Diffusion coefficient of a generalized exclusion process with up to 3 particles a site

Each site of an infinite chain holds 0 to 3 particles. Strings of adjacent sites change at these rates:
10 ⇌ 01: 3 both ways
11 ⇌ 02: 8 forward, 4 back
12 ⇌ 03: 3/2 forward, 3 back
20 ⇌ 11: 4 forward, 8 back
21 ⇌ 12: 4 both ways
22 ⇌ 13: 1/4 forward, 1 back
30 ⇌ 21: 3 forward, 3/2 back
31 ⇌ 22: 1 forward, 1/4 back
32 ⇌ 23: 1 both ways
In equilibrium the sites are independent, and 0, 1, 2, 3 have probabilities 1/19, 2/19, 8/19, 8/19. Particles are conserved, so there is no gap: if nothing else is conserved, hydrodynamics predicts that a wave of small wave number k relaxes at the rate Dk². Bound the Green–Kubo coefficient D.

Bounds are rounded outwards (lower ones down, upper ones up). Percentages come from the printed bounds, and the one after “at least” is rounded down.

The density is 42/19, and the particle number's variance per site is χ = 250/361. By the Varadhan–Spohn formula, Dχ is the infimum of ΣPc(d + δG)². The sum is over the forward moves, of probability P, rate c and particle displacement d, and δG is the change in any weighted count G of local patterns. G = 0 gives Dχ ≤ (2/361)(3) + (4/361)(8) + (16/361)(3/2) + (8/361)(4) + (16/361)(4) + (64/361)(1/4) + (8/361)(3) + (16/361) + (64/361) = 278/361, so D ≤ 139/125.

Upper bounds. Let N count a pattern, with * for any site. Scaling one count optimally removes b²/A, where b = ΣPc·d·δG and A = ΣPc·δG². For G = N(23) − N(32), the flux Pc, in units of 1/130321, splits by (d, δG) as (1, −1): 20224, (1, 0): 47558, (1, 1): 27904, (1, 2): 4672. The distinct gains from a pattern of up to 2 sites that contains no 0, alone or less its mirror image:
G | b | A | D ≤
N(12) | 344/6859 | 0.3329 | 1.102
N(13) | −16/361 | 0.2756 | 1.102
N(23) | 448/6859 | 0.2991 | 1.092
N(12) − N(21) | 688/6859 | 0.5190 | 1.085
N(13) − N(31) | −32/361 | 0.4678 | 1.088
N(23) − N(32) | 896/6859 | 0.5127 | 1.064
Together, N(23) − N(32) and N(13) − N(31) have A = [[66816/130321,−51200/130321], [−51200/130321,60960/130321]] and b = (896/6859, −32/361). The weights −A⁻¹b = (−0.307, −0.0687) remove b·A⁻¹b, and give D ≤ 1.063.

Lower bounds. Take other reversible rates a, of either sign, on the same moves, such that forward minus backward rates in a window equal h(window less its last site) − h(window less its first). Then ΣPa·δG = 0 for every G, and Cauchy–Schwarz gives Dχ ≥ (ΣPad)²/Σ(Pa²/c).
With each rule padded to 2 sites, take a = 10 for 10→01, 22 for 11→02, 7 for 12→03, 11 for 20→11, 8 for 21→12, 1 for 22→13, 14 for 30→21, 4 for 31→22, 3 for 32→23. Then h = 10[1] + 11[2] + 14[3], where brackets test a pattern. So Dχ ≥ (868/361)²/(2940/361), and D ≥ 1.025.

Optimizing over all patterns, or all such rates, within a window:
sites | independent choices of a | D ≥ | D ≤ | seconds
2 | 3 | 1.025 | 1.063 | <0.01
3 | 3 | 1.025 | 1.0561 | 0.1
4 | 24 | 1.0478 | 1.0548 | 1
5 | 78 | 1.0492 | – | 1

So 1.0492 ≤ D ≤ 1.0548, a width of 0.53% of the upper bound. The uncorrelated estimate G = 0 is too high by at least 5.4%. With the same rates at other densities (a on 4 sites, G on 3):
density | bound from G = 0 | D ≥ | D ≤
330/971 | 2.159 | 2.150 | 2.151
90/77 | 1.631 | 1.595 | 1.601
798/295 | 0.9298 | 0.9086 | 0.9101
18810/6499 | 0.9556 | 0.9523 | 0.9525